An exciton screened by a two-dimensional electron gas

Static Thomas–Fermi screening with length r₀ = 10 gives v = 1/r − ∫₀^∞ e^(−t) dt/√(r² + 100t²). In excitonic units the relative motion in the continuum plane has H = −½∇² + V, with V = −v. Enclose E, the lowest level with angular momentum m = 1.

Bounds are rounded outwards (lower ones down, upper ones up), and coefficients so as to raise the parabola. Gaps and percentages come from the printed numbers.

On radial functions, with measure r dr, H = −½(d²/dr² + (1/r)d/dr) + 0.5/r² + V. Near 0, v ≈ 1/r − 0.1 ln(11.23/r), and far out v ≈ 100/r³ − 90000/r⁵. Since V ≥ −1/r, the Coulomb level with no nodes, n = 3/2, gives E ≥ −1²/(2·1.5²) = −2/9. V is concave in r², so it lies below the parabola −0.0868 + 0.0008213r² that touches at r = 7. Its frequency is ω = √0.0016426, so E ≤ −0.0868 + 2ω ≤ −0.0057.

The positive function ψ = r (r + 4.1)^(−1.271) exp(−(107/300)r) has
  Hψ/ψ = V − 11449/180000 + 1/r − (275497/300000)/(r + 4.1) − 1.4432205/(r + 4.1)².
Interval arithmetic shows that this exceeds −0.0653 everywhere, so by Barta's theorem E does too.
Some values, each from the unrounded v:
r | r·v | V | parabola | Hψ/ψ
0.1 | 0.953 | −9.53 | −0.0868 | 0.109
0.4 | 0.865 | −2.16 | −0.0867 | −0.00164
1 | 0.749 | −0.749 | −0.0860 | −0.0482
2 | 0.621 | −0.310 | −0.0835 | −0.0632
3 | 0.530 | −0.177 | −0.0794 | −0.0651
4 | 0.462 | −0.116 | −0.0737 | −0.0645
6 | 0.363 | −0.0606 | −0.0572 | −0.0626
10 | 0.245 | −0.0245 | −0.00467 | −0.0605
20 | 0.119 | −0.00594 | 0.242 | −0.0601

Temple's E ≥ ⟨H⟩ − variance/(ρ − ⟨H⟩) needs a floor ρ under all but one level of m = 1. Counting nodes in a staircase below V gives ρ = −0.0037. The trial φ = r (1 − (1/150)r)exp(−0.66r) has Hφ = r (−833/3750 + 0.001452r)exp(−0.66r) + (V + 1/r)φ, so ⟨H⟩ ≈ 0.22231 − 0.27560 = −0.05329, the first term being kinetic, with variance 0.00190. Subtracting 0.00190/0.0496 gives E ≥ −0.092.

Lehmann's and Ritz's bounds from r (1 + (α − 2/3)r)exp(−αr), with a geometric sequence of α chosen afresh in each row. The moments (uncertified) are Ritz's, and the variance is that of the mixture with the highest Temple bound. Gaps are relative to the binding at the best upper bound.
functions | first α | ratio | ⟨r⟩ | ⟨v⟩ | variance | lower | upper | gap/binding | seconds, given the α
1 | 0.66 | – | 3.00 | 0.276 | 0.0019 | −0.092 | −0.053 | 0.63 | 0.01
2 | 0.63 | 1.2 | 3.74 | 0.204 | 8.4e-5 | −0.0631 | −0.0617 | 0.022 | 0.02
3 | 0.46 | 1.5 | 4.00 | 0.198 | 1.2e-5 | −0.06249 | −0.06234 | 0.0024 | 0.02
5 | 0.5 | 1.3 | 3.98 | 0.198 | 1.0e-6 | −0.062394 | −0.062379 | 2.4e-4 | 0.02
8 | 0.5 | 1.3 | 3.98 | 0.198 | 3.2e-8 | −0.06237987 | −0.06237938 | 7.9e-6 | 0.03
12 | 0.4 | 1.3 | 3.98 | 0.198 | 1.3e-9 | −0.062379482 | −0.062379469 | 2.1e-7 | 0.03

So −0.062379482 ≤ E ≤ −0.062379469. Half of the variance comes from r < 1.4 with one function, and from r < 9.0 with 12. Relative to the binding energy, the earlier lower bounds fall short of the best upper one by 256% (Coulomb) and 4.7% (Barta).

Some low levels:
m, level | lower | upper
0, 1 | −1.658465 | −1.658457
1, 1 | −0.062380 | −0.062379
0, 2 | −0.073382 | −0.073380
1, 2 | −0.003221 | −0.003219
0, 3 | −0.004995 | −0.004992
So 2p lies at least 0.011 above 2s, with which 1/r makes it degenerate. The first two s levels' upper bounds give binding energies in the ratio 23, against 9 for 1/r. One more case was skipped as too weakly bound, if bound at all.